Rydberg blockade on a king's graph with vacancies (18 atoms), at detuning Δ = 6

18 atoms sit on a square grid of spacing 1 (dots are empty):
  1  2  3  4  5
  6  7  8  9 10
 11  . 12 13 14
 15  . 16 17 18
A radius of 1.6 blockades 43 pairs. No such pair may be doubly excited. In units of half the Rabi frequency, H = −Σ σˣᵢ − Δk on the allowed configurations, where k counts excited atoms and Δ = 6. Bound the lowest energy E₀.

Bounds, including those on Hψ/ψ, ⟨k⟩ and the cliques' levels, are rounded outwards (lower ones down, upper ones up). Widths come from the printed bounds.

Keeping the blockade only inside the cliques {1,2,6,7}, {3,4,8,9}, {5,10}, {11,15}, {12,16}, {13,14,17,18} enlarges the space, which can only lower the energy. Each clique is then a superatom whose drive grows as √size, with lowest level −(6 + √(36 + 4×4))/2 > −6.606 and −(6 + √(36 + 4×2))/2 > −6.317, so E₀ ≥ −3×6.606 − 3×6.317 = −38.769.

Off-diagonal elements are ≤ 0, so E₀ ≥ min Hψ/ψ for any ψ > 0 (Barta). The N(k) configurations with k excitations leave at most F(k) atoms free to be excited. Take ψ = 1.95ᵏ. Then Hψ/ψ (last column) is lowest for an excited set that leaves the most free:
k | N | such a set | its free atoms | F | −k/1.95 − 6k − 1.95F ≥
0 | 1 | {} | {1…18} | 18 | −35.1
1 | 18 | {15} | {1…10,12,13,14,16,17,18} | 16 | −37.72
2 | 110 | {1,11} | {3,4,5,8,9,10,12,13,14,16,17,18} | 12 | −36.43
3 | 288 | {15,16,18} | {1…10} | 10 | −39.04
4 | 337 | {1,3,5,11} | {12,13,14,16,17,18} | 6 | −37.76
5 | 166 | {1,3,5,11,12} | {14,18} | 2 | −36.47
6 | 27 | {1,3,5,11,12,14} | {} | 0 | −39.08
So this ψ gives E₀ ≥ −39.08. From above, ψ = 6ᵏ weights the rows by N×36ᵏ, mostly k = 5 (14.5%) and k = 6 (84.7%). The unrounded weights give ⟨k⟩ ≥ 5.838, so E₀ ≤ −(6 + 2/6)⟨k⟩ ≤ −36.97.

Now let ψ be any function of k. Barta gives E₀ ≥ −38.14 if every ratio r(k) = ψ(k+1)/ψ(k) has F(k)r(k) ≤ 38.14 − 6k − k/r(k−1). Rounding each down:
  r(0) = 38.14/18 → 2.118
  r(1) = (38.14 − 6 − 1/2.118)/16 → 1.979
  r(2) = (38.14 − 12 − 2/1.979)/12 → 2.094
  r(3) = (38.14 − 18 − 3/2.094)/10 → 1.87
  r(4) = (38.14 − 24 − 4/1.87)/6 → 2
  r(5) = (38.14 − 30 − 5/2)/2 → 2.82
and finally 38.14 − 36 − 6/2.82 ≈ 0.012 ≥ 0. This is a tridiagonal eigenproblem with squared off-diagonals (k+1)F(k) = 18, 32, 36, 40, 30, 12. Rayleigh's upper bound replaces F(k) by its mean (k+1)N(k+1)/N(k), giving 18, 2²×110/18 ≈ 24.4, 3²×288/110 ≈ 23.6, 4²×337/288 ≈ 18.7, 5²×166/337 ≈ 12.3, 6²×27/166 ≈ 5.86.

Barta's and Rayleigh's bounds, each optimized separately, with parameters counted after symmetry and widths relative to the 1.6349 that driving provably gains below −36:
  ψ(k), from the two tridiagonal eigenvalues (6 parameters): [−38.1315, −36.9836], 70%
  a factor per excited atom (18 parameters, 0.1 s): [−37.9721, −37.5831], 24%
  × a function of k (23 parameters, 0.1 s): [−37.9182, −37.5833], 20%
  × a factor per free atom (36 parameters, 0.6 s): [−37.6507, −37.6335], 1.1%
  × pair factors at distance 2 in the blockade graph (78 parameters, 3 s): [−37.6482, −37.6335], 0.90%
  eigenvector (all 947 configurations): [−37.6350, −37.6349]

Eigenvectors also give E₀ ≥ −36.2002 at Δ = 5.75 and −39.0745 at 6.25. By concavity in Δ, the ground state's ⟨k⟩ lies between 4(37.6349 − 36.2002) = 5.7388 and 4(39.0745 − 37.6349) = 5.7584. So a measurement finds one of the 27 maximum independent sets with probability ≥ ⟨k⟩ − 5 ≥ 0.7388 (numerically 0.77).